Three spin-½ fermions on a ring with a lattice of two wells

Three spin-½ fermions (ħ = m = 1) move in the continuum on a ring of circumference 8, with −4 ≤ x ≤ 4, in the potential v(x) = −cos(πx/2). They have the Rydberg-dressed repulsion w(r) = 2/[1 + r⁶] along the chord r = (8/π)|sin(πΔx/8)|. E is the lowest doublet without flux. What does a flux Φ of half a quantum do?

Bounds, including those on w and one-particle levels, are rounded outwards (lower ones down, upper ones up). Gaps come from the printed numbers.

The lowest one-particle levels are:
Φ | orbital | free wavenumber | energy to first order in v | certified at least
0 | 1 | 0 | 0 + 0 | −0.330
0 | 2, 3 | ±(1/4)π | 0.308 + 0 ± 0.500 | −0.275, 0.686
0 | 4, 5 | ±(1/2)π | 1.234 + 0 ± 0 | 1.166, 1.494
0 | 6, 7 | ±(3/4)π | 2.776 + 0 ± 0 | 2.807, 2.846
½ | 1, 2 | ±(1/8)π | 0.077 + 0 ± 0 | −0.304, −0.304
½ | 3, 4 | ±(3/8)π | 0.694 + 0 ± 0 | 0.852, 0.852
Dropping w gives E ≥ −2 × 0.330 − 0.275 = −0.935, and w ≥ w(8/π) ≥ 0.007 for each of three pairs raises that to −0.914.

A preliminary trial state gives E ≤ 0.29. Bazley's inequality w ≥ P[P(w + c)⁻¹P]⁻¹P − c holds for any projection P and shift c > 0. If P keeps the orbital products with energy under the cutoff 0.29 + 3c, all others stay at or above 0.29, and a finite matrix gives the bound. Projected singly, the pairs in the orbitals (1,1,2), even or odd under exchange, would trade means for harmonic means:
pair | number | ⟨w⟩ | 1/⟨1/(w + 0.05)⟩ − 0.05
(1,1) even | 1 | 0.717 | 0.063
(1,2) odd | 1.5 | 0.745 − 0.726 ≈ 0.019 | 0.012
(1,2) even | 0.5 | 0.745 + 0.726 ≈ 1.471 | 0.610
First order is about −0.935 + 0.717 + 1.5 × 0.019 + 0.5 × 1.471 ≈ 0.546. The cutoff 0.44 keeps six doublets and gives −0.301. The best trial state's main configurations in the first eight orbitals have these uncertified weights.
orbitals | energy | in that matrix's lowest state | in the best trial state
(1,1,2) | −2 × 0.330 − 0.275 = −0.935 | 1.0000 | 0.8502
(1,2,5) | −0.330 − 0.275 + 1.494 = 0.889 | left out | 0.0884
(1,3,4) | −0.330 + 0.686 + 1.166 = 1.522 | left out | 0.0244
(2,3,3) | −0.275 + 2 × 0.686 = 1.097 | left out | 0.0227
(2,4,4) | −0.275 + 2 × 1.166 = 2.057 | left out | 0.0073
(2,2,6) | −2 × 0.275 + 2.807 = 2.257 | left out | 0.0019
(1,1,6) | −2 × 0.330 + 2.807 = 2.147 | left out | 0.0016
all others | – | under 0.0005 | 0.0035

Rayleigh–Ritz gives upper bounds, and gaps are relative to w's effect, 1.22.
c | cutoff | states | lower | upper | gap | time
0.05 | 0.44 | 6 | −0.31 | 0.55 | 70% | 20 ms
0.5 | 1.79 | 20 | 0.20 | 0.34 | 11% | 20 ms
1 | 3.29 | 51 | 0.263 | 0.295 | 2.6% | 30 ms
2 | 6.29 | 130 | 0.2791 | 0.2875 | 0.69% | 40 ms
5 | 15.29 | 476 | 0.2842 | 0.2862 | 0.16% | 0.15 s
10 | 30.29 | 1346 | 0.285549 | 0.285636 | 0.0071% | 1.1 s
So 0.285549 ≤ E ≤ 0.285636. The trial state has ⟨Σw⟩ ≈ 0.904 and largest natural occupations 1.868, 0.975, 0.071, 0.041.

The same method encloses the other states.
state | bound without w | main orbitals and weight | lower | upper | minus E
lowest quartet at Φ = 0 | 0.081 | (1,2,3), 97% | 0.577059 | 0.577073 | [0.291423, 0.291524]
lowest doublet at Φ = ½ | −0.912 | degenerate | 0.318423 | 0.318504 | [0.032787, 0.032955]
lowest quartet at Φ = ½ | 0.244 | degenerate | 0.765206 | 0.765220 | [0.479570, 0.479671]
The flux raises the ground state by between 0.032787 and 0.032955. The ground state is a doublet at both fluxes.

Other repulsions give:
w | ground state at Φ = 0 | at Φ = ½ | shift
0.2/[1 + r⁶] | doublet [−0.78794, −0.78789] | doublet [−0.76322, −0.76318] | [0.02467, 0.02476]
0.5/[1 + r⁶] | doublet [−0.57698, −0.57676] | doublet [−0.54864, −0.54842] | [0.02812, 0.02856]
1/[1 + r⁶] | doublet [−0.25101, −0.25023] | doublet [−0.21707, −0.21630] | [0.03316, 0.03471]
3/[1 + r⁶] | doublet [0.6581, 0.6612] | doublet [0.6639, 0.6664] | [0.0027, 0.0083]